Ground-state phase diagram of the Ising model on the triangles-in-kagome lattice

The infinite triangles-in-kagome lattice has sites (2,0), (0,2), (2,2) of type A and (−1,−1), (2,−1), (1,1), (2,1), (−1,2), (1,2) of type B, repeated with periods (4,0) and (0,4), with metric R² = x² + xy + y². Each site has a spin σ = ±1, and H = Σ J σᵢσⱼ, counting each pair once, with couplings labelled by symmetry class.

class | R² | example | pairs per site
1 | 1 | (2,0) to (1,1), A–B | 4/3
1′ | 1 | (1,1) to (2,1), B–B | 2/3
2′ | 3 | (2,−1) to (1,1), B–B | 2/3
3 | 4 | (2,0) to (0,2), A–A | 2/3

Bound the ground-state energy per site, E₀, for all real J₁, J₁′, J₂′ and J₃.

With spatial averages C = ⟨σᵢσⱼ⟩, the energy per site is E = (4/3)J₁C₁ + (2/3)J₁′C₁′ + (2/3)J₂′C₂′ + (2/3)J₃C₃. An inequality that holds in every state of a small cluster can be averaged over all the cluster's symmetry images. That makes it a linear constraint on these moments in any configuration, periodic or not. Below, a, b, c, … are the values on a cluster's sites, in order, and brackets give the classes of their pairs.

On the straight row a (2,0), b (1,1), c (0,2) [ab, bc in class 1; ac in 3], ⟨(a−b+c)²⟩ = 3 − 4C₁ + 2C₃ ≥ 1, as the sum is odd, so L₁ = 1 − 2C₁ + C₃ ≥ 0.
On the triangle a (2,−1), b (2,0), c (1,1) [ab, bc in 1; ac in 2′], (a−b+c)² ≥ 1 gives L₂ = 1 − 2C₁ + C₂′ ≥ 0.
On (2,0), (1,1), (2,1) [ab, ac in 1; bc in 1′], (b+c−a)² ≥ 1 gives L₃ = 1 − 2C₁ + C₁′ ≥ 0.
On (2,0), (0,2), (2,2) [all pairs in class 3], (a+b+c)² ≥ 1 gives L₄ = 1 + 3C₃ ≥ 0.
On (1,1), (2,1), (1,2) [all pairs in class 1′], (a+b+c)² ≥ 1 gives L₅ = 1 + 3C₁′ ≥ 0.
On the sites of L₁, (a+b+c)² ≥ 1 gives L₆ = 1 + 2C₁ + C₃ ≥ 0.
On the sites of L₂, (a+b+c)² ≥ 1 gives L₇ = 1 + 2C₁ + C₂′ ≥ 0.
On the sites of L₃, (a+b+c)² ≥ 1 gives L₈ = 1 + 2C₁ + C₁′ ≥ 0.

These, with the obvious 1 − C₁′ ≥ 0, 1 − C₂′ ≥ 0 and 1 − C₃ ≥ 0, enclose a polytope with 18 vertices. As E is linear, its least value at a vertex bounds E₀ from below.

vertex | k with Lₖ = 0 | C₁ | C₁′ | C₂′ | C₃ | E
I | 1, 2, 3 | 1 | 1 | 1 | 1 | (4J₁ + 2J₁′ + 2J₂′ + 2J₃)/3
II | 1, 4 | 1/3 | 1 | 1 | −1/3 | (4J₁ + 6J₁′ + 6J₂′ − 2J₃)/9
III | 2, 3, 5 | 1/3 | −1/3 | −1/3 | 1 | (4J₁ − 2J₁′ − 2J₂′ + 6J₃)/9
IV | 1, 2, 3, 4, 5 | 1/3 | −1/3 | −1/3 | −1/3 | (4J₁ − 2J₁′ − 2J₂′ − 2J₃)/9
V | 2, 7 | 0 | 1 | −1 | 1 | (2J₁′ − 2J₂′ + 2J₃)/3
VI | 2, 4, 7 | 0 | 1 | −1 | −1/3 | (6J₁′ − 6J₂′ − 2J₃)/9
VII | 4, 6 | −1/3 | 1 | 1 | −1/3 | (6J₁′ + 6J₂′ − 4J₁ − 2J₃)/9
VIII | 5, 7, 8 | −1/3 | −1/3 | −1/3 | 1 | (6J₃ − 4J₁ − 2J₁′ − 2J₂′)/9
IX | 4, 5, 6, 7, 8 | −1/3 | −1/3 | −1/3 | −1/3 | (−4J₁ − 2J₁′ − 2J₂′ − 2J₃)/9
X | 6, 7, 8 | −1 | 1 | 1 | 1 | (2J₁′ + 2J₂′ + 2J₃ − 4J₁)/3
XI | 1, 2, 4 | 1/3 | 1 | −1/3 | −1/3 | (4J₁ + 6J₁′ − 2J₂′ − 2J₃)/9
XII | 1, 3, 4, 5 | 1/3 | −1/3 | 1 | −1/3 | (4J₁ − 2J₁′ + 6J₂′ − 2J₃)/9
XIII | 2, 5, 7 | 0 | −1/3 | −1 | 1 | (6J₃ − 2J₁′ − 6J₂′)/9
XIV | 2, 4, 5, 7 | 0 | −1/3 | −1 | −1/3 | (−2J₁′ − 6J₂′ − 2J₃)/9
XV | 4, 6, 7 | −1/3 | 1 | −1/3 | −1/3 | (6J₁′ − 4J₁ − 2J₂′ − 2J₃)/9
XVI | 4, 5, 6, 8 | −1/3 | −1/3 | 1 | −1/3 | (6J₂′ − 4J₁ − 2J₁′ − 2J₃)/9
XVII | 3, 5 | 1/3 | −1/3 | 1 | 1 | (4J₁ − 2J₁′ + 6J₂′ + 6J₃)/9
XVIII | 5, 8 | −1/3 | −1/3 | 1 | 1 | (6J₂′ + 6J₃ − 4J₁ − 2J₁′)/9

Periodic structures realize these:
I: σ = +1 everywhere.
II: σ = +1 only where y ≡ 0 mod 4 (9-site cell).
III: σ = +1 only at (1,1), (3,3), with periods (4,0), (0,4) (9-site cell).
IV: σ = +1 only at (1,1), (0,2), (3,2), (3,3), with periods (4,0), (0,4) (9-site cell).
V: σ = +1 only at (1,1), (2,1), (1,2), with periods (4,0), (0,4) (9-site cell).
VI: σ = +1 only at (1,1), (2,1), (0,2), (1,2), with periods (4,0), (0,4) (9-site cell).
VII: σ = +1 only where x − y ≡ 2 mod 4 (9-site cell).
VIII: σ = −1 only where x ≡ 1 mod 2 (9-site cell).
IX: σ = +1 only at (2,0), (2,1), (1,2), (3,2), with periods (4,0), (0,4) (9-site cell).
X: σ = +1 on type A and σ = −1 on type B.
XI: σ = −1 only at (2,−2), (3,−2), (2,−1), (3,−1), (2,0), (1,1), (2,1), (1,2), (2,2), with periods (4,0), (−4,8) (18-site cell).
XII: σ = −1 only at (0,−2), (1,−2), (2,−1), (3,−1), (2,0), (1,1), (2,1), (0,2), (3,2), with periods (4,0), (−4,8) (18-site cell).
XIII: σ = +1 only at (1,−2), (3,−2), (1,1), (2,1), (2,3), (3,3), with periods (4,0), (−4,8) (18-site cell).
XIV: σ = +1 only at (1,−2), (2,−2), (3,−2), (1,1), (2,1), (0,2), (2,3), (3,3), with periods (4,0), (−4,8) (18-site cell).
XV: σ = −1 only at (0,−2), (1,−2), (2,0), (0,2), (3,2), (2,3), (3,3), (1,5), (2,5), with periods (4,0), (−4,8) (18-site cell).
XVI: σ = −1 only at (0,−2), (3,−2), (2,0), (0,2), (1,2), (2,3), (3,3), (1,5), (2,5), with periods (4,0), (−4,8) (18-site cell).
XVII: σ = −1 only at (1,−2), (2,−1), (−2,1), (1,1), (−1,2), (3,3), with periods (4,4), (−4,8) (27-site cell).
XVIII: σ = −1 only at (1,−2), (3,−2), (2,−1), (−2,1), (1,1), (6,1), (−1,2), (1,2), (−1,3), (2,3), (3,3), (1,5), with periods (4,4), (−4,8) (27-site cell).

As all 18 are realized, the bound is always exact. A realized vertex is a ground state wherever no adjacent vertex (in brackets) is lower, for example:
XVI: J₁′ ≥ 0 (VII), J₂′ ≤ 0 (IX), J₁′ + J₃ ≥ J₁ (X), J₁ ≥ 0 (XII), J₃ ≥ 0 (XVIII).
XVII: J₁ + J₁′ ≥ 0 (I), J₂′ ≤ 0 (III), J₃ ≤ 0 (XII), J₁ ≤ 0 (XVIII).
XVIII: J₂′ ≤ 0 (VIII), J₁′ ≥ J₁ (X), J₃ ≤ 0 (XVI), J₁ ≥ 0 (XVII).

The last table starts from the box in which each moment has its own range, and admits the Lₖ by cluster size. It counts the region's vertices and those that a structure realizes. The searches whose results were kept took 0.4 s.

inequalities | vertices | realized | relative volume
none | 16 | 2 | 5.79
up to 3 sites | 18 | 18 | 1.00